A two-dimensional donor in a disc with a magnetic field and a flux line: local-energy bounds

In effective atomic units, H = ½(−i∇ + A)² − 1/r acts in the 2D continuum region r < 8, with ψ = 0 at r = 8. The vector potential A_φ = 0.05r + 0.25/r describes a uniform field B = 0.1 and a line of 0.25 flux quanta at the centre. States go as e^(imφ). The wave function is regular at r = 0. Bound E, the lowest level with m = −1, from both sides. Levels are counted within that sector.

Bounds, including intermediate ones, are rounded outwards (lower ones down, upper ones up). Gaps and shortfalls come from the printed numbers.

Here ½(m/r + A_φ)² = (9/32)/r² − 0.0375 + 0.00125r², so the kinetic energy has angular momentum 3/4. The terms −0.0375 + 0.00125r² are at least −0.0375. Removing the wall at r = 8 lowers every level, to the Coulomb level n = 3/4 + 1/2 = 5/4, so E ≥ −1²/(2·1.25²) − 0.0375 = −0.3575. The tangent 1/r ≤ (9/32)/r² + 8/9 turns the empty cavity's Bessel order 3/4 into 0. That function's first positive zero exceeds 2.404, so E ≥ 2.404²/128 − 8/9 − 0.0375 ≥ −0.8813.

Put r = 8x and write the radial function as r^(3/4) f(x). On 0 < x < 1,
  Hf = [−50x f″ − 125f′ − (800 + 240x − 512x³)f]/(6400x).
The boundary condition is f(1) = 0. If f > 0 inside, E lies between the extremes of the local energy e = Hf/f (Barta). For e to stay finite, f needs f′(0) = −(32/5)f(0) (the cusp) and f″(1) = −(5/2)f′(1).

For f = a₀ + a₁x + a₂x² + a₃x³ that means 32a₀ + 5a₁ = 0, a₀ + a₁ + a₂ + a₃ = 0 and 5a₁ + 14a₂ + 27a₃ = 0, so f = 65 − 416x + 569x² − 218x³ = (1 − x)(65 − 351x + 218x²). It has a zero between 0 and 1/2, since f(1/2) = −28, and gives no bound.

Degree 8 allows:
  f = (1 − x)(295 − 1593x + 4231x² − 6937x³ + 7356x⁴ − 4914x⁵ + 1879x⁶ − 313x⁷) = 295 − 1888x + 5824x² − 11168x³ + 14293x⁴ − 12270x⁵ + 6793x⁶ − 2192x⁷ + 313x⁸,
  f′ = −1888 + 11648x − 33504x² + 57172x³ − 61350x⁴ + 40758x⁵ − 15344x⁶ + 2504x⁷,
  f″ = 11648 − 67008x + 171516x² − 245400x³ + 203790x⁴ − 92064x⁵ + 17528x⁶,
  6400x·Hf = −598800x + 3332320x² − 8034620x³ + 10218014x⁴ − 5916682x⁵ − 1686416x⁶ + 6251896x⁷ − 6006560x⁸ + 3402896x⁹ − 1122304x¹⁰ + 160256x¹¹,
  e = (−299400 + 1366760x − 2650550x² + 2458457x³ − 499884x⁴ − 1343092x⁵ + 1782856x⁶ − 1220424x⁷ + 481024x⁸ − 80128x⁹)/(944000 − 5097600x + 13539200x² − 22198400x³ + 23539200x⁴ − 15724800x⁵ + 6012800x⁶ − 1001600x⁷).
Expand both polynomials in x^j(1 − x)^(9 − j):
j | numerator | denominator | ratio
0 | −299400 | 944000 | −0.3172
1 | −1327840 | 3398400 | −0.3907
2 | −2494870 | 6742400 | −0.3700
3 | −2975713 | 9139200 | −0.3256
4 | −2596532 | 8150400 | −0.3186
5 | −1786107 | 4979200 | −0.3587
6 | −799502 | 2240000 | −0.3569
7 | −223063 | 678400 | −0.3288
8 | −46672 | 131200 | −0.3557
9 | −4381 | 12800 | −0.3423
The denominators are positive, so f has no other zero and e is a weighted mean of the ratios. Rows 1 and 0, rounded outwards, prove −0.3908 ≤ E ≤ −0.3171. Subdivision sharpens that to −0.3561 ≤ E ≤ −0.3171, with e least near x = 0.28.

The next level in the sector is Δ ≈ 0.316 higher. Polynomials fitted to flatten e about a numerical solution's energy, checked exactly, give:
degree | lower | upper | gap/Δ | seconds
5 | no bound | no bound | – | 0.005
7 | −0.370 | −0.314 | 0.18 | 0.01
9 | −0.3511 | −0.3484 | 0.0085 | 0.01
11 | −0.349842 | −0.349754 | 2.8e-4 | 0.02
14 | −0.34979826 | −0.34979795 | 9.8e-7 | 0.03

At E ≈ −0.3498 the eigenfunction's series begins 1 − 6.4x + 20.3x² − 43.1x³ + 68.7x⁴ − 88.8x⁵, and f/295 begins 1 − 6.4x + 19.7x² − 37.9x³ + 48.5x⁴ − 41.6x⁵. The printed f of degree 8 has ⟨r⟩ ≈ 2.107, against 2.108 for the eigenfunction (both uncertified). Its bounds are 0.12 Δ apart, while its mean energy is only 9.5e-5 Δ above E (from unrounded values). The comparison bounds fall short of the best upper bound by 0.024 Δ (free atom) and 1.7 Δ (inverse-square tangent).

The sector's lowest level of H + g/r is concave in g, with slope ⟨1/r⟩. Local-energy bounds put it above −0.2871 at g = 0.1, above −0.4184 at g = −0.1 and below −0.3497 at g = 0. The two chords give 0.626 ≤ ⟨1/r⟩ ≤ 0.687.